Sturm sequences for a biaxial spin 5 in a field

A spin 5 has H = D(Sᶻ)² + bSᶻ + g[(S⁺)² + (S⁻)²]/2, in the sector of odd Sᶻ. Enclose the two lowest levels E₀ and E₁ for
  (a) D = 2, b = 8, g = 3
  (b) D = −1, b = 8, g = 1
  (c) D = −2, b = −3, g = 1
  (d) D = 2, b = 2, g = 1

Bounds are rounded outwards (lower ones down, upper ones up), and square roots are rounded up. Percentages come from the rounded numbers as printed, and are rounded up.

(a) In the states with Sᶻ = 2k − 5, for k = 0 to 5, H is tridiagonal, and the squared element from k to k + 1 is cₖ = g²(k + 1)(2k + 1)(5 − k)(9 − 2k). The diagonal is d = (10, −6, −6, 10, 42, 90), and c = (405, 1512, 2025, 1512, 405). With √c ≤ (20.2, 38.9, 45, 38.9, 20.2), Gershgorin gives E₀ ≥ −89.9. Gaussian elimination writes H − E as a sum of squares, weighted by the pivots q₀ = d₀ − E and qₖ₊₁ = dₖ₊₁ − E − cₖ/qₖ. By Sylvester's law of inertia, as many are negative as there are levels below E. They are exact fractions, shown rounded:
E | pivots (rounded) | levels below E
−67 | 77.00, 55.74, 33.87, 17.22, 21.19, 137.89 | 0
−66 | 76.00, 54.67, 32.34, 13.39, −4.91, 238.48 | 1
−19 | 29.00, −0.97, 1579.00, 27.72, 6.45, 46.21 | 1
−18 | 28.00, −2.46, 625.57, 24.76, −1.06, 490.43 | 2
So −67 < E₀ < −66 and −19 < E₁ < −18. E₁ − E₀ is 48 to within 2.1%.

(b) The diagonal is d = (−65, −33, −9, 7, 15, 15), and c = (45, 168, 225, 168, 45). With √c ≤ (6.8, 13, 15, 13, 6.8), Gershgorin gives E₀ ≥ −71.8.
E | pivots (rounded) | levels below E
−67 | 2.00, 11.50, 43.39, 68.81, 79.56, 81.43 | 0
−66 | 1.00, −12.00, 71.00, 69.83, 78.59, 80.43 | 1
−39 | −26.00, 7.73, 8.27, 18.79, 45.06, 53.00 | 1
−38 | −27.00, 6.67, 3.80, −14.21, 64.82, 52.31 | 2
So −67 < E₀ < −66 and −39 < E₁ < −38. E₁ − E₀ is 28 to within 3.6%.

(c) The diagonal is d = (−35, −9, 1, −5, −27, −65), and c = (45, 168, 225, 168, 45). With √c ≤ (6.8, 13, 15, 13, 6.8), Gershgorin gives E₀ ≥ −71.8.
E | pivots (rounded) | levels below E
−67 | 32.00, 56.59, 65.03, 58.54, 37.13, 0.79 | 0
−66 | 31.00, 55.55, 63.98, 57.48, 36.08, −0.25 | 1
−38 | 3.00, 14.00, 27.00, 24.67, 4.19, −37.74 | 1
−37 | 2.00, 5.50, 7.45, 1.82, −82.46, −27.45 | 2
So −67 < E₀ < −66 and −38 < E₁ < −37. E₁ − E₀ is 29 to within 3.5%.

(d) The diagonal is d = (40, 12, 0, 4, 24, 60), and c = (45, 168, 225, 168, 45). With √c ≤ (6.8, 13, 15, 13, 6.8), Gershgorin gives E₀ ≥ −28.
E | pivots (rounded) | levels below E
−18.2 | 58.20, 29.43, 12.49, 4.19, 2.07, 56.51 | 0
−18.1 | 58.10, 29.33, 12.37, 3.91, −0.84, 131.78 | 1
3.6 | 36.40, 7.16, −27.05, 8.72, 1.13, 16.52 | 1
3.7 | 36.30, 7.06, −27.49, 8.48, 0.50, −34.34 | 2
So −18.2 < E₀ < −18.1 and 3.6 < E₁ < 3.7. E₁ − E₀ is 21.8 to within 0.5%.